Three-index conditions on a few orbitals: H₃SiNH₂⁺, (7e, 7o)

The model geometry is Cs, with these bond lengths in Å: Si–N 1.85; N–H1 1.02; N–H2 1.02; Si–H3 1.47; Si–H4, Si–H5 1.48. Angles: H3–Si–N 105°, H4–Si–N 101°, H1–N–Si 125°, H2–N–Si 123°. Dihedrals: H4–Si–N–H1 122°, H3–Si–N–H1 0°, H2–N–Si–H3 180°. H is the Coulomb Hamiltonian of 7 electrons in the 7 natural orbitals of a ²A″ CASSCF/cc-pVDZ solution, with 9 inner orbitals (7 a′, 2 a″) kept full. This finite model is defined by its integrals in double precision, and its lower bounds say nothing about the continuum.

Orbitals (Cs labels; main atomic weights):
1 (a′): σ(N–H2, Si–H3); N 2p 27%, N 2s 18%, H2 1s 17%
2 (a′): σ(N–H1, Si–H3); N 2p 31%, H3 1s 21%, H1 1s 19%
3 (a′): σ(N–H, Si–H); N 2p 46%, H2/H3 1s 32%
4 (a″): N 2p
5 (a′): σ*(N–H); H2 1s 32%, N 2s 17%, H1 1s 17%
6 (a′): σ*(N–H1, Si–H3); H1 1s 31%, H3 1s 22%, N 2p 14%
7 (a′): σ*(N–H, Si–H); H2 1s 28%, H1/H3 1s 25%, N 2p 23%

The determinant Φ with occupations |2221000⟩ and unpaired spins up lies at −346.0096 hartree. E is H's lowest doublet eigenvalue, in millihartree (mEh) from there, and −E will be called the correlation energy. On which orbitals must T1 and T2′ be imposed to mend the DQG lower bound?

Energy bounds are rounded outwards (lower ones down, upper ones up). The gaps and percentages that follow come from the printed numbers.

⟨H⟩ is linear in the one- and two-electron density matrices (the moments), so its minimum under conditions that every state obeys is a lower bound, here certified in interval arithmetic. The minimizing moments are called the optimum. With annihilators a, occupations n = a†a and their total N, ⟨B†B⟩ ≥ 0 for any linear combination B of monomials aa (D), a†a† (Q) or a†a (G). For aaa (T1) or a†aa (T2), the three-electron terms cancel in ⟨B†B + BB†⟩ ≥ 0. T2′ is ⟨B†B + CC†⟩ ≥ 0, where C is of type a†aa and B adds single annihilators to it. With S_z = S = 1/2, the sum rules are ⟨X(N↑ − 4)⟩ = ⟨X(N↓ − 3)⟩ = ⟨XS₊⟩ = 0 for X = 1 or a†a.

Full CI (364 ²A″ functions) gives a state Ψ with the leading weights |2221000⟩ 0.969, |1211101⟩ 0.0043, |2111011⟩ 0.0035, |1121110⟩ 0.0026, |2201002⟩ 0.0021, |2021020⟩ 0.0020 and occupations 1.982, 1.981, 1.979, 1.000, 0.020, 0.019, 0.019. Ψ proves E ≤ −57.3993 and is numerically exact, so a lower bound's gap to that is its own slack. DQG gives E ≥ −59.110 in 2.2 s, a gap of 1.7107 mEh, or 3.0% of the correlation energy.

Restricted to k orbitals, T1 and T2′ are matrices with one row for each operator, or C(2k,3) + 2k C(2k,2) + 2k rows. The DQG optimum, with (uncertified) occupations 1.981, 1.980, 1.978, 1.000, 0.021, 0.020, 0.020, violates them by over 10⁻⁵ on 4 of the 21 pairs, 22 of the 35 triples and 35 of the 35 quadruples of orbitals. An eigenvalue is the least value of a condition's mean square over B with coefficients of norm 1. Each line below adds the conditions on one of the most violated sets to DQG, or on all sets of a size at once, as separate matrices.
orbitals | rows | lowest eigenvalue | E ≥ | DQG gap closed
{3,4} | 32 | −0.00048 | −59.106 | 0.2%
{4,7} | 32 | −0.00047 | −59.104 | 0.4%
{5,6,7} | 116 | −0.0011 | −59.101 | 0.5%
{1,3,5} | 116 | −0.00073 | −59.109 | 0.1%
{4,6,7} | 116 | −0.00068 | −59.093 | 1.0%
{1,2,5,6} | 288 | −0.0032 | −59.099 | 0.6%
{2,5,6,7} | 288 | −0.0021 | −59.094 | 0.9%
{1,3,5,7} | 288 | −0.0017 | −59.069 | 2.4%
{1,5,6,7} | 288 | −0.0016 | −59.092 | 1.1%
all pairs | 672 | – | −59.102 | 0.5%
all triples | 4060 | – | −59.067 | 2.5%

Now grow the best of those quadruples, 1 [σ(N–H2, Si–H3)], 3 [σ(N–H, Si–H)], 5 [σ*(N–H)] and 7 [σ*(N–H, Si–H)], by adding each time the orbital that exposes the lowest eigenvalue. The DQG optimum violates T1 on the set. Take B₁ = a₇↓a₃↓a₁↓ and B₂ = a₅↓a₃↓a₁↓ (braces are anticommutators).
rounded mean of | Ψ | DQG
{B₁†, B₁} = n₁↓n₃↓n₇↓ + (1−n₁↓)(1−n₃↓)(1−n₇↓) = 1 − n₁↓ − n₃↓ − n₇↓ + n₁↓n₃↓ + n₁↓n₇↓ + n₃↓n₇↓ | 0.0017 | 0.0019
{B₂†, B₂} = n₁↓n₃↓n₅↓ + (1−n₁↓)(1−n₃↓)(1−n₅↓) | 0.0026 | 0.0002
{B₁†, B₂} = [n₁↓n₃↓ − (1−n₁↓)(1−n₃↓)]a†₇↓a₅↓ = −(1 − n₁↓ − n₃↓)a†₇↓a₅↓ | −0.0019 | −0.0013
In the last column the cross term's size exceeds the Cauchy–Schwarz limit √(0.0019×0.0002) = 0.0006. For B = B₁ + 2B₂, ⟨B†B + BB†⟩ = 0.0019 + 4×0.0002 − 4×0.0013 = −0.0025, against 0.0045 in Ψ.
The DQG optimum violates T2′ on the set. Take B₁ = a†₁↓a₅↑a₃↑, B₂ = a†₁↓a₇↑a₁↑ and B₃ = a†₁↓a₃↑a₁↑.
rounded mean of | Ψ | DQG
{B₁†, B₁} = (1−n₁↓)n₃↑n₅↑ + n₁↓(1−n₃↑)(1−n₅↑) = n₁↓ − n₁↓n₃↑ − n₁↓n₅↑ + n₃↑n₅↑ | 0.00920 | 0.00855
{B₂†, B₂} = n₁↑(1−n₁↓)n₇↑ + (1−n₁↑)n₁↓(1−n₇↑) | 0.00577 | 0.00367
{B₃†, B₃} = n₁↑(1−n₁↓)n₃↑ + (1−n₁↑)n₁↓(1−n₃↑) | 0.00366 | 0.00059
{B₁†, B₂} = [(1−n₁↓) + n₁↓]a†₃↑a†₅↑a₇↑a₁↑ = a†₃↑a†₅↑a₇↑a₁↑ | −0.00451 | −0.00485
{B₁†, B₃} = −[(1−n₁↓)n₃↑ − n₁↓(1−n₃↑)]a†₅↑a₁↑ = (n₁↓ − n₃↑)a†₅↑a₁↑ | −0.00072 | −0.00038
{B₂†, B₃} = [n₁↑(1−n₁↓) − (1−n₁↑)n₁↓]a†₇↑a₃↑ = (n₁↑ − n₁↓)a†₇↑a₃↑ | 0.00069 | 0.00129
For B = B₁ + 2B₂ − 2B₃, the last column gives ⟨B†B + BB†⟩ = 0.00855 + 4×0.00367 + 4×0.00059 − 4×0.00485 + 4×0.00038 − 8×0.00129 = −0.00261, against 0.02624 in Ψ. With 288 rows on {1,3,5,7} (2.2 s), E ≥ −59.069: 2.4% of the DQG gap is closed.

Adding orbital 2, 4 or 6 would expose an eigenvalue of −0.0018, −0.0012 or −0.0016, so 2 [σ(N–H1, Si–H3)] is next. The previous optimum violates T1 on the enlarged set. Take B₁ = a₇↓a₇↑a₁↓, B₂ = a₇↑a₃↓a₂↓, B₃ = a₅↓a₅↑a₁↓ and B₄ = a₅↑a₂↓a₁↓, with {B₂†, B₃} = 0.
rounded mean of | Ψ | optimum
{B₁†, B₁} = n₁↓n₇↑n₇↓ + (1−n₁↓)(1−n₇↑)(1−n₇↓) = 1 − n₁↓ − n₇↑ − n₇↓ + n₁↓n₇↑ + n₁↓n₇↓ + n₇↑n₇↓ | 0.00796 | 0.00761
{B₂†, B₂} = n₂↓n₃↓n₇↑ + (1−n₂↓)(1−n₃↓)(1−n₇↑) | 0.00332 | 0.00464
{B₃†, B₃} = n₁↓n₅↑n₅↓ + (1−n₁↓)(1−n₅↑)(1−n₅↓) | 0.00460 | 0.00362
{B₄†, B₄} = n₁↓n₂↓n₅↑ + (1−n₁↓)(1−n₂↓)(1−n₅↑) | 0.00371 | 0.00209
{B₁†, B₂} = −[n₇↑ + (1−n₇↑)]a†₁↓a†₇↓a₃↓a₂↓ = −a†₁↓a†₇↓a₃↓a₂↓ | 0.00012 | 0.00006
{B₁†, B₃} = [n₁↓ + (1−n₁↓)]a†₇↑a†₇↓a₅↓a₅↑ = a†₇↑a†₇↓a₅↓a₅↑ | 0.00293 | 0.00366
{B₁†, B₄} = [n₁↓ + (1−n₁↓)]a†₇↑a†₇↓a₅↑a₂↓ = a†₇↑a†₇↓a₅↑a₂↓ | 0.00003 | −0.00032
{B₂†, B₄} = −[n₂↓ + (1−n₂↓)]a†₃↓a†₇↑a₅↑a₁↓ = −a†₃↓a†₇↑a₅↑a₁↓ | 0.00260 | 0.00294
{B₃†, B₄} = −[n₁↓n₅↑ − (1−n₁↓)(1−n₅↑)]a†₅↓a₂↓ = (1 − n₁↓ − n₅↑)a†₅↓a₂↓ | 0.00038 | 0.00071
For B = B₁ − 3B₂ − 2B₃ + 5B₄, the last column gives ⟨B†B + BB†⟩ = 0.00761 + 9×0.00464 + 4×0.00362 + 25×0.00209 − 6×0.00006 − 4×0.00366 − 10×0.00032 − 30×0.00294 − 20×0.00071 = −0.00450, against 0.05125 in Ψ.
The previous optimum violates T2′ on the enlarged set. Take B₁ = a†₁↑a₃↓a₂↓, B₂ = a†₃↑a₂↓a₁↓, B₃ = a†₃↑a₃↓a₁↓ and B₄ = a†₂↑a₃↓a₂↓.
rounded mean of | Ψ | optimum
{B₁†, B₁} = (1−n₁↑)n₂↓n₃↓ + n₁↑(1−n₂↓)(1−n₃↓) = n₁↑ − n₁↑n₂↓ − n₁↑n₃↓ + n₂↓n₃↓ | 0.00376 | 0.00542
{B₂†, B₂} = n₁↓n₂↓(1−n₃↑) + (1−n₁↓)(1−n₂↓)n₃↑ | 0.00479 | 0.00429
{B₃†, B₃} = n₁↓(1−n₃↑)n₃↓ + (1−n₁↓)n₃↑(1−n₃↓) | 0.00329 | 0.00193
{B₄†, B₄} = (1−n₂↑)n₂↓n₃↓ + n₂↑(1−n₂↓)(1−n₃↓) | 0.00245 | 0.00127
{B₁†, B₂} = [n₂↓ + (1−n₂↓)]a†₃↑a†₃↓a₁↓a₁↑ = a†₃↑a†₃↓a₁↓a₁↑ | 0.00302 | 0.00359
{B₁†, B₃} = [n₃↓ + (1−n₃↓)]a†₂↓a†₃↑a₁↓a₁↑ = a†₂↓a†₃↑a₁↓a₁↑ | −0.00081 | −0.00091
{B₁†, B₄} = −[n₂↓n₃↓ − (1−n₂↓)(1−n₃↓)]a†₂↑a₁↑ = (1 − n₂↓ − n₃↓)a†₂↑a₁↑ | 0.00014 | 0.00025
{B₂†, B₃} = [n₁↓(1−n₃↑) − (1−n₁↓)n₃↑]a†₂↓a₃↓ = (n₁↓ − n₃↑)a†₂↓a₃↓ | 0.00008 | 0.00068
{B₂†, B₄} = −[n₂↓ + (1−n₂↓)]a†₁↓a†₂↑a₃↓a₃↑ = −a†₁↓a†₂↑a₃↓a₃↑ | −0.00034 | −0.00001
{B₃†, B₄} = −[n₃↓ + (1−n₃↓)]a†₁↓a†₂↑a₃↑a₂↓ = −a†₁↓a†₂↑a₃↑a₂↓ | 0.00182 | 0.00123
For B = B₁ − B₂ + 2B₃ − 2B₄, the last column gives ⟨B†B + BB†⟩ = 0.00542 + 0.00429 + 4×0.00193 + 4×0.00127 − 2×0.00359 − 4×0.00091 − 4×0.00025 − 4×0.00068 − 4×0.00001 − 8×0.00123 = −0.00191, against 0.00543 in Ψ. With 580 rows on {1,2,3,5,7} (4.0 s), E ≥ −58.764: 20% of the DQG gap is closed.

Adding orbital 4 or 6 would expose an eigenvalue of −0.0015 or −0.0039, so 6 [σ*(N–H1, Si–H3)] is next. The previous optimum violates T1 on the enlarged set. Take B₁ = a₆↑a₅↑a₃↑, B₂ = a₇↑a₅↑a₂↑, B₃ = a₆↑a₅↑a₂↑ and B₄ = a₇↑a₅↑a₃↑.
rounded mean of | Ψ | optimum
{B₁†, B₁} = n₃↑n₅↑n₆↑ + (1−n₃↑)(1−n₅↑)(1−n₆↑) = 1 − n₃↑ − n₅↑ − n₆↑ + n₃↑n₅↑ + n₃↑n₆↑ + n₅↑n₆↑ | 0.00501 | 0.00574
{B₂†, B₂} = n₂↑n₅↑n₇↑ + (1−n₂↑)(1−n₅↑)(1−n₇↑) | 0.00470 | 0.00356
{B₃†, B₃} = n₂↑n₅↑n₆↑ + (1−n₂↑)(1−n₅↑)(1−n₆↑) | 0.00174 | 0.00221
{B₄†, B₄} = n₃↑n₅↑n₇↑ + (1−n₃↑)(1−n₅↑)(1−n₇↑) | 0.00292 | 0.00160
{B₁†, B₂} = [n₅↑ + (1−n₅↑)]a†₃↑a†₆↑a₇↑a₂↑ = a†₃↑a†₆↑a₇↑a₂↑ | −0.00399 | −0.00378
{B₁†, B₃} = [n₅↑n₆↑ − (1−n₅↑)(1−n₆↑)]a†₃↑a₂↑ = −(1 − n₅↑ − n₆↑)a†₃↑a₂↑ | −0.00033 | −0.00018
{B₁†, B₄} = [n₃↑n₅↑ − (1−n₃↑)(1−n₅↑)]a†₆↑a₇↑ = −(1 − n₃↑ − n₅↑)a†₆↑a₇↑ | 0.00098 | 0.00158
{B₂†, B₃} = [n₂↑n₅↑ − (1−n₂↑)(1−n₅↑)]a†₇↑a₆↑ = −(1 − n₂↑ − n₅↑)a†₇↑a₆↑ | −0.00015 | 0.00019
{B₂†, B₄} = [n₅↑n₇↑ − (1−n₅↑)(1−n₇↑)]a†₂↑a₃↑ = −(1 − n₅↑ − n₇↑)a†₂↑a₃↑ | −0.00013 | 0.00010
{B₃†, B₄} = [n₅↑ + (1−n₅↑)]a†₂↑a†₆↑a₇↑a₃↑ = a†₂↑a†₆↑a₇↑a₃↑ | −0.00221 | −0.00160
For B = B₁ + B₂ − B₃ − 2B₄, the last column gives ⟨B†B + BB†⟩ = 0.00574 + 0.00356 + 0.00221 + 4×0.00160 − 2×0.00378 + 2×0.00018 − 4×0.00158 − 2×0.00019 − 4×0.00010 − 4×0.00160 = −0.00279, against 0.00387 in Ψ. With 1,024 rows on {1,2,3,5,6,7} (12 s), E ≥ −57.4675: 96% of the DQG gap is closed.

Orbital 4 [N 2p] comes last. The previous optimum violates T1 on the enlarged set. For B = a₆↑a₄↓a₄↑, {B†, B} = n₄↑n₄↓n₆↑ + (1−n₄↑)(1−n₄↓)(1−n₆↑) = 1 − n₄↑ − n₄↓ − n₆↑ + n₄↑n₄↓ + n₄↑n₆↑ + n₄↓n₆↑ has the rounded mean 0.00000 in Ψ, but −0.00005 in that optimum. With 1,652 rows on {1,2,3,4,5,6,7} (19 s), E ≥ −57.4239: 99% of the DQG gap is closed, and 0.0246 mEh (0.043% of the correlation energy) is left.

So 6 of the 7 orbitals, with 62% of the rows, bring 97% of what all 7 gain.